A particle in a convex heptagon

The vertices are A(1, 0), B(6, 2), C(7, 5), D(5, 6), E(1, 6), F(0, 4) and G(0, 1). Bound the lowest eigenvalue λ of the continuum −∇² with hard walls.

Bounds are rounded outwards (lower ones down, upper ones up), and mean energies are rounded up. Gaps and errors come from the printed bounds.

Each side has a linear function d that vanishes on it, and a point's distance from it is d/|∇d|.

side | function | length | value at (3, 7/2) | length/distance
AB | d₁ = 5y + 2 − 2x | √29 | 27/2 | 58/27
BC | d₂ = y + 16 − 3x | √10 | 21/2 | 20/21
CD | d₃ = 17 − x − 2y | √5 | 7 | 5/7
DE | d₄ = 6 − y | 4 | 5/2 | 8/5
EF | d₅ = 2x + 4 − y | √5 | 13/2 | 10/13
FG | d₆ = x | 3 | 3 | 1
GA | d₇ = x + y − 1 | √2 | 11/2 | 4/11

The area is S = 31, the perimeter P = 21.434, and the last column adds up to Q = 7.5477. As d₁ + 4d₄ + d₅ = 30, the inradius is R ≤ 30/(√29 + 4 + √5) ≤ 2.582. With j = 2.4048255… the first zero of J₀, the classical inequalities for convex regions give:

name | inequality | bound
Hersch | λ ≥ (π/2R)² | 0.3701
Makai | λ ≥ (πP/4S)² | 0.2948
Faber–Krahn | λ ≥ πj²/S | 0.5860
Pólya–Szegő | λ ≤ j²Q/2S | 0.7041
Pólya | λ ≤ (πP/2S)² | 1.180

Next, |∇ψ|² = (1/18)(∂xψ − 3∂yψ)² + (8/9)(∂xψ)² + (1/18)(∂xψ + 3∂yψ)². The longest chords in these directions are (30/17)×(1, −3) (between E and (47/17, 12/17)), (20/3)×(1, 0) (between F and (20/3, 4)) and 2×(1, 3) (between A and (3, 6)). On a chord t×v, the squared derivative along v costs at least π²/t², so λ ≥ π²(289/16200 + 1/50 + 1/72) ≥ 0.5105.

Barta's bound is the infimum of −∇²φ/φ for a positive φ. With φ = d₁^0.7 d₂^0.5 d₃^0.5 d₄^0.5 d₅^0.7 d₆^0.2 d₇^0.7 that ratio is

6.09/d₁² + 2.5/d₂² + 1.25/d₃² + 0.25/d₄² + 1.05/d₅² + 0.16/d₆² + 0.42/d₇² − 7.7/(d₁d₂) + 5.6/(d₁d₃) + 3.5/(d₁d₄) + 8.82/(d₁d₅) + 0.56/(d₁d₆) − 2.94/(d₁d₇) − 0.5/(d₂d₃) + 0.5/(d₂d₄) + 4.9/(d₂d₅) + 0.6/(d₂d₆) + 1.4/(d₂d₇) − 1/(d₃d₄) + 0.2/(d₃d₆) + 2.1/(d₃d₇) − 0.7/(d₄d₅) + 0.7/(d₄d₇) − 0.56/(d₅d₆) − 0.98/(d₅d₇) − 0.28/(d₆d₇).

Exact Bernstein coefficients on 15 triangles show it to be at least 0.422. At (2.4, 3.5), where d = (14.7, 12.3, 7.6, 2.5, 5.3, 2.4, 4.9), it is 0.4231. This bound is below Faber–Krahn's.

Crouzeix–Raviart elements prove λ₂ ≥ 1.35, so Temple's bound is mean − variance/(1.35 − mean). The trial states are d₁d₂d₃d₄d₅d₆d₇ times a polynomial. The mean energy and variance below belong to the polynomial that is best for Temple, and Rayleigh's upper bound has its own.

degree | terms | mean | variance | Temple | Rayleigh | gap/Rayleigh | time
0 | 1 | 0.7403 | 0.23057 | 0.3621 | 0.7403 | 51% | 10 ms
1 | 3 | 0.7107 | 0.2064 | 0.3878 | 0.6940 | 44% | 10 ms
2 | 6 | 0.6880 | 0.1849 | 0.4086 | 0.6671 | 39% | 20 ms
4 | 15 | 0.68475 | 0.14674 | 0.4641 | 0.6535 | 29% | 30 ms
6 | 28 | 0.67486 | 0.11482 | 0.5047 | 0.6500 | 22% | 50 ms
8 | 45 | 0.6678 | 0.0930 | 0.5314 | 0.64881 | 18% | 80 ms

Lehmann–Goerisch with 881 quintic finite-element functions gives 0.6478560 ≤ λ ≤ 0.6478567. Measured from the latter, Temple's error at degree 8 is about 120 times Rayleigh's. At F, with 153.4°, ψ grows as r^1.17, but these polynomials as r².